Three polarized electrons on a sphere around a monopole

Three polarized electrons move on a continuous sphere of radius R = 3 bohr, pierced evenly by seven flux quanta (all Landau levels, no Zeeman term). In units of R and ħ²/mR², and with kinetic momenta π, H = Σ½πᵢ² + ΣV over three pairs, with V = 3/r along the chord r. E is the lowest level with L = 3/2.

Bounds are rounded outwards (lower ones down, upper ones up). Gaps come from the printed numbers.

Shells l = 7/2, 9/2, 11/2, 13/2, … have energies 1.75, 6.25, 11.75, 18.25, … This symmetry first occurs in the configuration (7/2)³, and has 1, 2, 2, 2, 1, 4, 1, … multiplets at kinetic energies 5.25, 9.75, 14.25, 15.25, 18.75, 19.75, 21.75, … So r ≤ 2 gives E ≥ 5.25 + 3 × 1.5 = 9.75.

In Legendre polynomials 1/r = ΣPₖ and r = 4/3 − (4/5)P₁ − (4/21)P₂ − (4/45)P₃ − (4/77)P₄ − … By exchange symmetry and angular momentum J, that state and the first of some other symmetries have these numbers of pairs.
pair | J | ⟨1/r⟩ = ⟨P₀⟩ + ⟨P₁⟩ + … | ⟨r⟩ | L = 3/2 | L = 5/2 | L = 7/2 | L = 9/2
(7/2)², antisymmetric | 0 | 1 − 7/9 + 7/15 − 7/33 + 7/99 + … = 8/15 | 32/17 | 0 | 0 | 3/4 | 0
(7/2)², antisymmetric | 2 | 1 − 17/27 + 49/225 − 1/99 − 7/297 + … ≈ 0.56218 | 1.7974 | 9/14 | 11/6 | 5/12 | 13/42
(7/2)², antisymmetric | 4 | 1 − 23/81 − 7/45 + 101/1089 + 7/891 + … ≈ 0.65303 | 1.5817 | 33/14 | 2/11 | 3/4 | 150/77
(7/2)², antisymmetric | 6 | 1 + 7/27 − 7/45 − 119/1089 − 7/297 + … ≈ 0.96878 | 1.1666 | 0 | 65/66 | 13/12 | 49/66
For L = 3/2, first order is 5.25 + 3 × (0.3614 + 1.5393), so E ≤ 10.953. Bazley's V ≥ Π(ΠV⁻¹Π)⁻¹Π, with Π projecting on this configuration, puts 1/⟨r⟩ for ⟨1/r⟩, giving 5.25 + 3 × (0.3577 + 1.4903) ≈ 10.794, but the untouched levels start at 9.75, so only that much is proved.

Projecting V + c on all products under a kinetic cut leaves the others above cut − 3c. For example 1/(V + 13.1) ≈ 0.0634 − 0.00880P₁ − 0.00660P₂ − 0.00518P₃ − … Against Rayleigh–Ritz there, relative to the Coulomb shift 5.68:
cut | multiplets | c | lower | upper | gap | time
14.25 | 3 | 1.1 | 10.904 | 10.943 | 0.69% | 40 ms
18.75 | 7 | 2.6 | 10.9251 | 10.9310 | 0.10% | 70 ms
25.25 | 15 | 4.7 | 10.9277 | 10.9294 | 0.030% | 0.17 s
35.25 | 33 | 8.1 | 10.92862 | 10.92888 | 0.0046% | 0.66 s
50.25 | 68 | 13.1 | 10.928757 | 10.928816 | 0.0010% | 14 s (with set-up for all rows)
At the last cut c = 0 would give 10.928582. Altogether 10.928757 ≤ E ≤ 10.928816. In the trial state's main configurations, the projected (and trial) state has weight 0.997 (0.997) in (7/2)³, 0.002 (0.002) in (7/2)²(9/2) and 0.001 (0.001) in (7/2)(9/2)², and its pairs average P₁ ≈ −0.369 (−0.369), P₂ ≈ −0.076 (−0.076) and P₃ ≈ 0.084 (0.084).

The same method encloses those other symmetries' lowest levels.
symmetry | first in | first order | lowest level | against E
L = 5/2 | (7/2)³ | 5.25 + 3 × (1.0307 + 0.1187 + 0.9541) ≈ 11.561 | [11.3973, 11.4001] | 0.468484 to 0.471343 above
L = 7/2 | (7/2)³ | 5.25 + 3 × (0.4000 + 0.2342 + 0.4898 + 1.0495) ≈ 11.771 | [11.5926, 11.5959] | 0.663784 to 0.667143 above
L = 9/2 | (7/2)³ | 5.25 + 3 × (0.1740 + 1.2721 + 0.7192) ≈ 11.746 | [11.5738, 11.5759] | 0.644984 to 0.647143 above